Casimir bounds for spins 1/2 on a tetrahedron with a dangling site

All 5 sites have spin s = 1/2. H = Σ J Sᵢ·Sⱼ over 7 bonds:
J = 4 on 1–2, 1–3, 2–3, 4–5
J = 1 on 1–4, 2–4, 3–4
Bound E₀, the lowest of its 32 energies, by splitting H into solvable pieces.

Bounds are rounded outwards (lower ones down, upper ones up). Gaps, the slack and its shares come from the printed numbers.

If H is a sum of pieces, E₀ is at least the sum of their lowest eigenvalues. S(A) sums the spins on the sites A, so S(A)² = Σ s(s+1) + 2Σ Sᵢ·Sⱼ. Two such spins of sizes a and b, coupled to c (written a ⊗ b → c), have S(A)·S(B) = [c(c+1) − a(a+1) − b(b+1)]/2. Images are under the 6 symmetries generated by (2 3) and (1 2).

Minimizing each bond, E₀ ≥ −4×4×(1/2)×(1/2 + 1) − 3×(1/2)×(1/2 + 1) = −14.25. That would need S₄·S(1,2,3,5) = −4×0.75 = −3, below its minimum −1.5.

A star is a site with some of its neighbours. A linear program shares the couplings among stars:
  S₁·S(2,3,4) ≥ −(1/2)×(3/2 + 1) = −1.25; likewise S₂·S(1,3,4) and S₃·S(1,2,4)
  S₁·S(2,3) ≥ −(1/2)×(1 + 1) = −1; likewise S₂·S(1,3) and S₃·S(1,2)
  4 S₄·S₅ ≥ −4×(1/2)×(1/2 + 1) = −3
Pairs in several pieces get their full J: 4×1 = 4 on 1–2 (and pairs equivalent by symmetry). So E₀ ≥ −3×1.25 − 3×1 − 3 = −9.75. No weights do better: ⟨Sᵢ·Sⱼ⟩ = −0.5 on 1–2, 1–3, 2–3; −0.25 on 1–4, 2–4, 3–4; −0.75 on 4–5 obeys all such inequalities at this energy. But it makes S(1,2,3)² = 2.25 + 2×(−3×0.5) = −0.75, below its minimum 0.75.

Adding triangles and tetrahedra:
  2 S(1,2,3)² ≥ 2×(1/2)×(3/2) = 1.5
  S₄·S(1,5) ≥ −(1/2)×(1 + 1) = −1; likewise S₄·S(2,5) and S₄·S(3,5)
  S₄·S₅ ≥ −(1/2)×(1/2 + 1) = −0.75
Pairs in several pieces get their full J: 4×1 = 4 on 4–5 (and pairs equivalent by symmetry). Subtract the squares' s(s+1) terms, 6×0.75 = 4.5. So E₀ ≥ 1.5 − 3×1 − 0.75 − 4.5 = −6.75. Bicliques such as S(1,2)·S(3,4) gain nothing.

S(A)², S(B)² and S(A)·S(B) commute, so mixed pieces are solvable too, bonded or not:
  0.5 S(1…5)² ≥ 0.5×(1/2)×(3/2) = 0.375
  −S₅·S(1,2,3) + 1.5 S(1,2,3)² is least at 1/2 ⊗ 1/2 → 1: −0.25 + 1.5×0.75 = 0.875
  3 S₄·S₅ ≥ −3×(1/2)×(1/2 + 1) = −2.25
Pairs in several pieces get their full J: 3 + 1 = 4 on 1–2, 4–5; 1 − 1 = 0 on 1–5. Subtract the squares' s(s+1) terms, 7×0.75 = 5.25. So E₀ ≥ 0.375 + 0.875 − 2.25 − 5.25 = −6.25.

Any state's mean energy bounds E₀ from above. A collinear state with 2, 4 down frustrates 1–3, 2–4 and gives −3×1 − 2×0.25 + 0.25 + 1 = −2.25. In a coupled state Sᵢ acts as gᵢS(A) (projection theorem), with g = 1 at first. Joining A to B adds the energy K times the product S(A)·S(B), where K = Σ J gᵢgⱼ over the bonds between them:
  S₁ with S₂, 1/2 ⊗ 1/2 → 0: product (0 − 0.75 − 0.75)/2 = −0.75, K = 4, energy −3.
  S₄ with S₅, 1/2 ⊗ 1/2 → 0: product (0 − 0.75 − 0.75)/2 = −0.75, K = 4, energy −3.
So E₀ ≤ −2×3 = −6, with S = 1/2 carried by S₃.

method | certified E₀ | relative gap to −6.05277
7 bonds | ≥ −14.2500 | 135%
+ 23 stars | ≥ −9.7500 | 61%
+ 5 triangles and tetrahedra | ≥ −6.7500 | 12%
+ 3 bicliques | ≥ −6.7500 | 12%
3 pieces as above | ≥ −6.2500 | 3.3%
SDP, ⟨O†O⟩ ≥ 0 for O linear in the spins (4 moments, <0.1 s) | ≥ −7.5938 | 25%
SDP, O quadratic (8 moments, <0.1 s) | ≥ −6.05278 | <0.001%
collinear | ≤ −2.2500 | 63%
coupled | ≤ −6.0000 | 0.87%
diagonalization (blocks ≤ 5, <0.1 s) | −6.05278 to −6.05277 | 0

Uncertified ⟨Sᵢ·Sⱼ⟩, averaged over images, in one of the degenerate ground states (coupled state in brackets): −0.250 (−0.250) on 1–2, −0.037 (0.000) on 1–4, −0.735 (−0.750) on 4–5. The last split's slack, −6.05277 + 6.25 = 0.19723, divides among its pieces by how far their means in that state (from unrounded correlations) exceed their minima:
piece | mean | minimum | share with images
−S₅·S(1,2,3) + 1.5 S(1,2,3)² | 1.028 | 0.875 | 78%
3 S₄·S₅ | −2.206 | −2.25 | 22%
0.5 S(1…5)² | 0.375 | 0.375 | 0%

Diagonalization finds S = 1/2 for the ground state. It puts other total spins, led by 3/2, above −1.7501, so at least 4.30267 higher.